The order of levels in a Coulomb potential with a 1/r³ core in two dimensions

(a) A particle in two dimensions has H = −∇² + V with V = 2/r³ − 12/r (ħ²/2m = 1). Let E(n, ℓ) be the level with n radial nodes and angular momentum ℓ ≥ 0. Place E(1, 0) among the nodeless levels E(0, ℓ).
(b) Place E(1, 1) among the nodeless levels E(0, ℓ). The rest is as in (a).

Bounds are rounded outwards (lower ones down, upper ones up). Percentages come from the rounded numbers as printed.

(a) Sector ℓ = 0. Here ∇²ψ = ψ″ + ψ′/r, with weight r. The Kratzer potential V₀ = 4/r² − 14/r has levels eₙ = −196/(2n + 5)². Since
  r³(V − V₀) = 2r² − 4r + 2 = 2(r − 1)² ≥ 0
min–max gives E(1, 0) ≥ −4.

Take φ = r^(5/2) e^(−2r) and the orthogonal χ = (r − 7/4)φ. Matrix elements are taken as (g, Hh) = ∫(g′h′ + Vgh). Averaging over the normalized φ², ⟨rⁿ⁺¹⟩/⟨rⁿ⟩ = (n + 7)/4, so ⟨1/r³⟩ = 8/15, ⟨1/r²⟩ = 8/15, ⟨1/r⟩ = 2/3, ⟨r⟩ = 7/4 and ⟨r²⟩ = 7/2. Then
  (φ, Hφ) = ⟨4 − 22/r + 25/(4r²) + 2/r³⟩ = 4 − 44/3 + 10/3 + 16/15 = −94/15
  (φ, Hχ) = ⟨4r − 31 + 189/(4r) − 143/(16r²) − 7/(2r³)⟩ = 7 − 31 + 63/2 − 143/30 − 28/15 = 13/15
  (χ, Hχ) = ⟨4r² − 40r + 217/2 − 96/r + 777/(64r²) + 49/(8r³)⟩ = 14 − 70 + 217/2 − 64 + 259/40 + 49/15 = −211/120
  ‖χ‖² = ⟨r² − 7r/2 + 49/16⟩ = 7/2 − 49/8 + 49/16 = 7/16
The Ritz values solve (E + 94/15)(E + 422/105) = 2704/1575, so E(0, 0) ≤ −36/7 − √((118/105)² + 2704/1575) < −6.86 and E(1, 0) ≤ −36/7 + √((118/105)² + 2704/1575) < −3.41.

Sector ℓ = 2, where ψ = r²f(r) times a harmonic and the weight is r⁵. Take f = φ = r^(3/2) e^(−5r/2), so that f′/φ = 3/(2r) − 5/2. Averaging over the normalized φ², ⟨rⁿ⁺¹⟩/⟨rⁿ⟩ = (n + 9)/5, so ⟨1/r³⟩ = 125/336, ⟨1/r²⟩ = 25/56 and ⟨1/r⟩ = 5/8. Then
  kinetic = ⟨25/4 − 15/(2r) + 9/(4r²)⟩ = 25/4 − 75/16 + 225/224 = 575/224
  potential = ⟨−12/r + 2/r³⟩ = −15/2 + 125/168 = −1135/168
and E(0, 2) ≤ 575/224 − 1135/168 = −2815/672 < −4.18.

Sector ℓ = 3, where ψ = r³f(r) times a harmonic and the weight is r⁷. Here H ≥ inf U with U = V + div W − W² and div W = W′ + 7W/r. For W = 3/2,
  div W = 21/(2r) and W² = 9/4
  U = −9/4 − 3/(2r) + 2/r³
  r³(U + 11/4) = r³/2 − 3r²/2 + 2 = (r − 2)²(r/2 + 1/2) ≥ 0
so E(0, 3) ≥ −11/4 = −2.75.

So E(0, 2) < E(1, 0) < E(0, 3), with −4.00 ≤ E(1, 0) ≤ −3.41, a width of 16% of its numerical height above E(0, 0). Numerically (uncertified), E(1, 0) ≈ −3.449, E(0, 0) ≈ −7.038, E(0, 2) ≈ −4.201 and E(0, 3) ≈ −2.648.

(b) Sector ℓ = 1. Writing ψ = re^(iθ)f(r) makes f a radial function in 4 dimensions, with ∇²f = f″ + 3f′/r and weight r³. The Kratzer potential V₀ = 3/r² − 13/r has levels eₙ = −169/(2n + 5)². Since
  r³(V − V₀ + 8/75) = 8r³/75 + r² − 3r + 2 = (r − 5/4)²(8r/75 + 19/15) + 1/48 ≥ 0
min–max gives E(1, 1) ≥ −169/49 − 8/75 = −13067/3675.

Take φ = r^(5/3) e^(−2r) and the orthogonal χ = (r − 11/6)φ. Averaging over the normalized φ², ⟨rⁿ⁺¹⟩/⟨rⁿ⟩ = (3n + 22)/12, so ⟨1/r³⟩ = 108/247, ⟨1/r²⟩ = 9/19, ⟨1/r⟩ = 12/19, ⟨r⟩ = 11/6 and ⟨r²⟩ = 275/72. Then
  (φ, Hφ) = ⟨4 − 56/(3r) + 25/(9r²) + 2/r³⟩ = 4 − 224/19 + 25/19 + 216/247 = −1383/247
  (φ, Hχ) = ⟨4r − 28 + 116/(3r) − 167/(54r²) − 11/(3r³)⟩ = 22/3 − 28 + 464/19 − 167/114 − 396/247 = 339/494
  (χ, Hχ) = ⟨4r² − 112r/3 + 289/3 − 2080/(27r) + 649/(324r²) + 121/(18r³)⟩ = 275/18 − 616/9 + 289/3 − 8320/171 + 649/684 + 726/247 = −1581/988
  ‖χ‖² = ⟨r² − 11r/3 + 121/36⟩ = 275/72 − 121/18 + 121/36 = 11/24
The Ritz values solve (E + 1383/247)(E + 9486/2717) = 689526/671099, so E(0, 1) ≤ −24699/5434 − √((5727/5434)² + 689526/671099) < −6.00 and E(1, 1) ≤ −24699/5434 + √((5727/5434)² + 689526/671099) < −3.08.

Sector ℓ = 2, where ψ = r²f(r) times a harmonic and the weight is r⁵. Take f = φ = r^(3/2) e^(−5r/2), so that f′/φ = 3/(2r) − 5/2. Averaging over the normalized φ², ⟨rⁿ⁺¹⟩/⟨rⁿ⟩ = (n + 9)/5, so ⟨1/r³⟩ = 125/336, ⟨1/r²⟩ = 25/56 and ⟨1/r⟩ = 5/8. Then
  kinetic = ⟨25/4 − 15/(2r) + 9/(4r²)⟩ = 25/4 − 75/16 + 225/224 = 575/224
  potential = ⟨−12/r + 2/r³⟩ = −15/2 + 125/168 = −1135/168
and E(0, 2) ≤ 575/224 − 1135/168 = −2815/672 < −4.18.

Sector ℓ = 3, where ψ = r³f(r) times a harmonic and the weight is r⁷. Here H ≥ inf U with U = V + div W − W² and div W = W′ + 7W/r. For W = 3/2,
  div W = 21/(2r) and W² = 9/4
  U = −9/4 − 3/(2r) + 2/r³
  r³(U + 11/4) = r³/2 − 3r²/2 + 2 = (r − 2)²(r/2 + 1/2) ≥ 0
so E(0, 3) ≥ −11/4 = −2.75.

So E(0, 2) < E(1, 1) < E(0, 3), with −3.56 ≤ E(1, 1) ≤ −3.08, a width of 16% of its numerical height above E(0, 1). Numerically (uncertified), E(1, 1) ≈ −3.101, E(0, 1) ≈ −6.098, E(0, 2) ≈ −4.201 and E(0, 3) ≈ −2.648.